One biased qubit and two modes with transverse coupling

With Pauli matrices X, Y, Z and untruncated oscillators a and b, in units of a's quantum,
H = 0.1X + 0.25Z + a†a + 2b†b + X(a + a†) + 0.8X(b + b†).
Bound the ground energy E from below, by sums of squares and by constraints on the ground state's moments.

Bounds are rounded outwards (lower ones down, upper ones up). Gaps and percentages come from the printed numbers, unless stated otherwise.

H is real. A Ritz state with up to 12 quanta gives E ≤ −1.4376396, which is S ≈ 1.17 below the uncoupled level at −0.269. Dropping the squares A†A with A = X + a and 2A†A with A = 0.4X + b leaves −1.32 + 0.1X + 0.25Z, so E ≥ −1.5893, a gap of 0.13 S.

Any other squares A†A may be dropped too, if what remains acts on the qubit alone. Letting A combine a, a†, b, b† and qubit operators of the same symmetry gives −1.4710, closing 78% of that gap. Further terms in A, the best pair first, with the runners-up in brackets:
Za and Za†: −1.4548, 89% closed (in their place, the pair with Zb would reach about −1.4656 and that with Xa −1.4694).
iYa and iYa†: −1.4450, 95% closed (in their place, the pair with Xa would reach about −1.4476 and that with Xb −1.4523).

Pruned and rounded, such a certificate is H = R + Σ Qᵢⱼvᵢ†vⱼ, with Q positive semidefinite and given by its lower triangle:
v = (X, iY, Z, a, a†, b, iYa, iYa†, Za, Za†),
Q = [0.449; −0.141, 0.898; 0.055, 0.014, 0.033; 0.109, 0.037, 0.065, 0.138; 0.007, −0.048, −0.003, −0.009, 0.007; 0.8, 0, 0, 0, 0, 2; 0.078, −0.125, 0.024, 0.035, 0.02, 0, 0.099; −0.016, 0.107, 0.006, 0.02, −0.015, 0, −0.046, 0.034; −0.103, 0.736, 0.011, 0.016, −0.022, 0, −0.036, 0.05, 0.681; −0.018, 0.118, 0.007, 0.022, −0.016, 0, −0.05, 0.036, 0.055, 0.041].
Expanding reproduces H's terms with oscillators, for example:
Xa: 0.109 + 0.007 + 0.736 + 0.118 + 0.024 + 0.006 = 1
Xb: 0.8
a†a: 0.138 + 0.007 + 0.099 + 0.034 + 0.681 + 0.041 = 1
b†b: 2
a: −0.125 + 0.107 + 0.011 + 0.007 = 0
iYa: 0.103 − 0.018 − 0.037 − 0.048 = 0
Za: −0.078 + 0.016 + 0.065 − 0.003 = 0
a²: −0.009 − 0.046 + 0.055 = 0
Xa²: −0.05 + 0.05 = 0
Xa†a: −2·0.036 + 2·0.036 = 0
What remains is R = −1.462, so E ≥ −1.462. This short version closes 84% of the first gap.

Allowing every A that is linear in the oscillators is the same as minimizing ⟨H⟩ over moments of degree 2 with all ⟨A†A⟩ ≥ 0, and gives −1.4437. An eigenstate also has ⟨[H, O]⟩ = 0, which that optimum violates. Of the most violated cases, these four gain most, with shares from unrounded bounds:
[H, Xa] = −1 − Xa + 0.5iYa has the mean 0.020. Imposed alone, it closes 6.2% of what is left.
[H, Za] = −iY − 0.2iYa − Za − 2i(Ya² + Ya†a) − 1.6i(Yab + Yb†a) has the mean 0.049. Imposed alone, it closes 5.8% of what is left.
[H, iYa] = −Z + 0.5Xa − iYa − 0.2Za − 2(Za² + Za†a) − 1.6(Zab + Zb†a) has the mean 0.053. Imposed alone, it closes 1.3% of what is left.
[H, Zb] = −0.8iY − 0.2iYb − 2Zb − 2i(Yab + Ya†b) − 1.6i(Yb² + Yb†b) has the mean 0.021. Imposed alone, it closes under 1% of what is left.
A ground state has ⟨O†[H, O]⟩ ≥ 0 as well, since O cannot lower its energy. The cases that limit the fourth moments are
O = a²: ⟨2Xa†²a + 2a†²a²⟩ ≤ 0.
O = ab: ⟨0.8Xa†b†a + Xa†b†b + 3a†b†ab⟩ ≤ 0.
O = b²: ⟨1.6Xb†²b + 4b†²b²⟩ ≤ 0.

In the table O runs over the products whose commutator fits the degree, and ⟨Oᵢ†[H, Oⱼ]⟩ is a positive matrix.
constraints | moments | lower bound | gap/S | time
degree 2: squares | 32 | −1.4437 | 0.0052 | 20 ms
and [H, O] | 32 | −1.43804 | 3.4e-4 | 20 ms
and O†[H, O] | 32 | −1.43804 | 3.4e-4 | 40 ms
degree 4: squares alone | 145 | −1.4437 | 0.0052 | 0.1 s
and O†[H, O] for O = a², ab, b² | 145 | −1.43840 | 6.5e-4 | 90 ms
and [H, O] | 145 | −1.437727 | 7.5e-5 | 0.1 s
and O†[H, O] | 145 | −1.4376413* | 1.5e-6 | 0.2 s
*Proved, but the solver was too inaccurate to tell whether these constraints give more.
Squares of degree 4 alone gain nothing, as their quartic terms cannot cancel. The solver's residuals are bounded with the ground state's ‖aᵏψ‖ ≤ 1 and ‖bᵏψ‖ ≤ 0.4ᵏ, which follow from taking those powers for O. Maximizing ⟨H⟩ under the last row's constraints gives E ≤ −1.437629 with no trial state.

With ⟨H⟩ held below the Ritz bound, the sixth row encloses these moments of the equal mixture of ground states:
moment | first row's optimum (uncertified) | proved
⟨X⟩ | −0.885 | [−0.970, −0.959]
⟨Z⟩ | −0.184 | [−0.142, −0.138]
⟨Xa⟩ | −0.974 | [−0.979, −0.976]
⟨Xb⟩ | −0.393 | [−0.3939, −0.3934]
⟨a²⟩ | 0.974 | [0.976, 0.979]
⟨a†a⟩ | 0.956 | [0.963, 0.968]
⟨b†b⟩ | 0.156 | [0.1558, 0.1562]